Cutting the cation of 1,4-naphthoquinodimethane into fragments: lower bounds in the Hubbard model

The neutral parent is C₁₂H₁₀, with the SMILES C=C1C=CC(=C)C2=CC=CC=C12. Its 12 carbons, numbered in that order, have one π orbital each, and the 13 bonds are 1–2–3–4–5–6, 7–8–9–10–11–12, 2–12, 5–7 and 7–12. The Hamiltonian is H = −t Σ hᵢⱼ + U Σ nᵢ↑nᵢ↓, where hᵢⱼ = Σσ (c†ᵢσ cⱼσ + h.c.) hops along a bond. Here t = 1 and U = 6, so energies are in units of t.

We bound E₀, the lowest energy of this finite lattice model with 11 π electrons, using interacting pieces of at most six atoms.

Bounds are rounded outwards (lower ones down, upper ones up). Gaps and percentages come from the printed numbers.

From above, the best determinant found gives −5.134 and a Lanczos vector of spin 1/2 over 731,808 determinants gives E₀ ≤ −6.868, with a hopping energy of −10.6. For a lower bound, put xᵢ = nᵢ − 1 and qᵢ = xᵢ²/2. Since Σxᵢ = −1, the on-site terms equal 6Σqᵢ − 3, and any multiple μ(Σxᵢ + 1) can be subtracted. If H is cut into pieces, E₀ is at least the sum of their lowest eigenvalues, each taken over all electron numbers N and spins S (Anderson's bound).

Start with the hexagons with linking pieces. A linking piece is a bond that those rings miss, with its neighbours if that makes at most six. Each term is shared equally among those of the four pieces that contain it. Here μ = −1.8, which leaves a constant of −1.2. Like pieces share a row.

piece | how many | N, S | energy ≥
−h₁₂ − 0.5(h₂₃ + h₂,₁₂) + 6q₁ + 3(q₂ + q₃) + 2q₁₂ + 1.8x₁ + 0.9(x₂ + x₃) + 0.6x₁₂ | 2 | 4, 1 | −1.009
−0.5(h₂₃ + h₂,₁₂ + h₄₅ + h₅₇ + h₇,₁₂) − h₃₄ + 3(q₂ + q₃ + q₄ + q₅) + 2(q₇ + q₁₂) + 0.9(x₂ + x₃ + x₄ + x₅) + 0.6(x₇ + x₁₂) | 1 | 6, 0 | −2.098
−(h₇₈ + h₈₉ + h₉,₁₀ + h₁₀,₁₁ + h₁₁,₁₂) − 0.5h₇,₁₂ + 2(q₇ + q₁₂) + 6(q₈ + q₉ + q₁₀ + q₁₁) + 0.6(x₇ + x₁₂) + 1.8(x₈ + x₉ + x₁₀ + x₁₁) | 1 | 6, 0 | −3.018

So E₀ ≥ −1.2 − 2×1.009 − 2.098 − 3.018 = −8.334. The pieces' ground states disagree: ⟨h₂,₁₂⟩ is 0.61 in {1, 2, 3, 12} but 1.10 in {2, 3, 4, 5, 7, 12} (the symmetry-averaged trial state has 0.74), and ⟨q₃⟩ is 0.019 in {1, 2, 3, 12} but 0.114 in {2, 3, 4, 5, 7, 12} (the trial state has 0.092). Moving a little of a term to the piece where it contributes the higher energy raises the sum.

The next table tunes the shares, then adds a free-electron piece that spans the whole graph (its minimum is −Σ|one-electron levels|), and then lets overlapping pieces trade terms Sᵢ·Sⱼ, xᵢxⱼ and longer hops that cancel in the sum. Each entry has its own tuned μ. A piece that lies inside a larger one is dropped.

pieces | how many | atoms in each | equal | tuned | free piece | trades | gap/hopping energy | seconds
bonds | 13 | 2 | −14.19 | −14.10 | −12.10 | −12.10 | 49% | 2.4
stars (an atom and its neighbours) | 10 | 3–4 | −9.14 | −8.45 | −8.45 | −8.44 | 15% | 2.5
connected triples | 18 | 3 | −10.17 | −9.61 | −9.59 | −9.38 | 24% | 2.5
hexagons with linking pieces | 4 | 4–6 | −8.28 | −7.74 | −7.74 | −7.66 | 7.5% | 8.6
connected sets of four | 28 | 4 | −9.93 | −8.17 | −8.17 | −8.08 | 11% | 17
bonds with all their neighbours | 11 | 4–6 | −8.89 | −7.85 | −7.85 | −7.73 | 8.1% | 23

For the hexagons with linking pieces, the three steps remove 38%, 0% and 6% of the equal shares' gap.

Here is a whole certificate on the hexagons with linking pieces, with the shares from the column “tuned” rounded. Here μ = −1.9, which leaves a constant of −1.1. Copies are images under the symmetry (1↔6, 2↔5, 3↔4, 7↔12, 8↔11, 9↔10). A piece's slack is its mean in the symmetry-averaged trial state less its bound.

piece | copies | N, S | energy ≥ | slack
−h₁₂ − 0.5h₂₃ − 0.7h₂,₁₂ + 6q₁ + 4.5q₂ + 0.9q₃ + 1.4q₁₂ + 1.9x₁ + 1.4x₂ + 0.3x₃ + 0.4x₁₂ | 2 | 4, 1 | −1.143 | 0.191
−0.5(h₂₃ + h₄₅) − 0.3(h₂,₁₂ + h₅₇) − h₃₄ − 0.2h₇,₁₂ + 1.5(q₂ + q₅) + 5.1(q₃ + q₄) + q₇ + q₁₂ + 0.5(x₂ + x₅) + 1.6(x₃ + x₄) + 0.3(x₇ + x₁₂) | 1 | 6, 0 | −1.487 | 0.270
−(h₇₈ + h₈₉ + h₉,₁₀ + h₁₀,₁₁ + h₁₁,₁₂) − 0.8h₇,₁₂ + 3.6(q₇ + q₁₂) + 6(q₈ + q₉ + q₁₀ + q₁₁) + 1.2(x₇ + x₁₂) + 1.9(x₈ + x₉ + x₁₀ + x₁₁) | 1 | 5, 1/2 | −2.903 | 0.255

So E₀ ≥ −1.1 − 2×1.143 − 1.487 − 2.903 = −7.776. The slacks of all copies add up to 0.907, which is this certificate's gap up to rounding, and 42% of that lies in the piece on {1, 2, 3, 12} and its image. The best entry in the table of all the cuts gives −7.66 ≤ E₀ ≤ −6.868.